Ranking 4 shapes of H₈⁷⁺

Shape I: Sites 1–8 are fixed at (0,0,0), (0,1,1), (1,0,1), (1,2,1), (2,1,1), (2,2,0), (2,3,1) and (3,2,1), in units of 2.2/√2.
Shape II: Sites 1–8 are fixed at (0,0,1), (0,2,1), (1,0,0), (1,2,0), (2,0,1), (2,1,2), (2,2,1) and (3,1,1), in units of 2.2/√2.
Shape III: Sites 1–8 are fixed at (0,0,2), (0,1,1), (0,2,0), (0,2,2), (1,1,0), (1,1,2), (2,1,1) and (2,2,2), in units of 2.2/√2.
Shape IV: Sites 1–8 are fixed at (0,1,0), (1,0,2), (1,1,1), (2,0,1), (2,1,2), (3,0,2), (3,1,1) and (4,2,1), in units of 2.2/√2.
Each site holds a proton. An electron in ℝ³ has H = −½Δ − Σ Zᵢ/rᵢ in atomic units, Zᵢ being the 8 charges and rᵢ its distances to them. How do I, II, III and IV rank by the ground energy E, and by E + U with the nuclear repulsion U?

Bounds are rounded outwards (lower ones down, upper ones up). Differences and the percentage come from the printed bounds.

First, each one's point group, its repulsion, and the upper bound from an atomic orbital exp(−Zᵢrᵢ) on the best site:
I (Cs): U = 13/2.2 + 4/√9.68 + 4/√14.52 + 3/4.4 + 2/√24.2 + 2/√33.88 is in [9.676447, 9.676448]. Site 4 feels the potential 4/2.2 + 2/3.11 + 1/3.81 ≈ 2.72, and gives E ≤ −3.14.
II (Cs): U = 9/2.2 + 5/√9.68 + 10/√14.52 + 2/4.4 + 2/√24.2 is in [9.183392, 9.183393]. Site 5 feels the potential 3/2.2 + 2/3.11 + 1/3.81 + 1/4.4 ≈ 2.50, and gives E ≤ −2.93.
III (Cs): U = 12/2.2 + 5/√9.68 + 8/√14.52 + 3/4.4 is in [9.842880, 9.842881]. Site 2 feels the potential 5/2.2 + 1/3.11 + 1/3.81 ≈ 2.86, and gives E ≤ −3.26.
IV (C₂): U = 13/2.2 + 2/√9.68 + 6/√14.52 + 2/4.4 + 2/√24.2 + 2/√33.88 + 1/6.6 is in [9.482729, 9.482730]. Site 4 feels the potential 5/2.2 + 1/3.81 + 1/4.4 ≈ 2.76, and gives E ≤ −3.17.

By Lieb's monotonicity theorem, E can't fall if none of the 28 distances shrinks. No matching of equal nuclei does that for any two of I, II, III and IV.

Write E = −k²/2. Relative to −½Δ + k²/2, each k/rᵢ has the eigenvalue 1/n on the nth shell of Sturmians (hydrogen orbitals with exponent k) about its site. Raising these to 1/(N+1) past shell N can only strengthen the attraction, and dropping them only weaken it, so finite matrices enclose E (Birman–Schwinger). The table has these enclosures, and how many of the 6 pairs they order.
N | I | II | III | IV | by E | by E+U | time
2 | [−5.61, −1.88] | [−5.60, −1.72] | [−5.61, −1.88] | [−5.62, −1.95] | 0 | 0 | 0.2 s
4 | [−3.70, −2.94] | [−3.53, −2.80] | [−3.72, −3.10] | [−3.79, −3.02] | 0 | 0 | 0.2 s
6 | [−3.53, −3.38] | [−3.35, −3.22] | [−3.605, −3.532] | [−3.62, −3.40] | 4 | 4 | 0.5 s
9 | [−3.504, −3.484] | [−3.323, −3.302] | [−3.588, −3.571] | [−3.584, −3.561] | 5 | 6 | 4.2 s

N = 9 leaves open III/IV in E. The ground state is invariant under its point group, and the same shells give a floor ρ under the second invariant level. So an invariant Gaussian trial function with variance σ² has Temple's E ≥ ⟨H⟩ − σ²/(ρ − ⟨H⟩).
III: 503 functions (69 s) give E ≤ ⟨H⟩ ≤ −3.5821636 and σ² ≤ 4.15×10⁻⁵; with ρ = −3.04, E(III) ≥ −3.5821636 − 4.15×10⁻⁵/0.5421636 ≥ −3.582241.
IV: 452 functions (51 s) give E ≤ ⟨H⟩ ≤ −3.5763690 and σ² ≤ 3.69×10⁻⁵; with ρ = −2.84, E(IV) ≥ −3.5763690 − 3.69×10⁻⁵/0.736369 ≥ −3.576420.

With the best bounds above, the differences in E are IV − III in [0.00574, 0.00588], I − IV in [0.072, 0.093] and II − I in [0.161, 0.202]. So III < IV < I < II. The widest enclosure is 8.1% of the least difference between III and II, 0.2591636. Despite a smaller U, IV binds the electron better than I. The differences in E + U are IV − II in [0.024, 0.046], I − IV in [0.266, 0.287] and III − I in [0.068, 0.089]. So II < IV < I < III.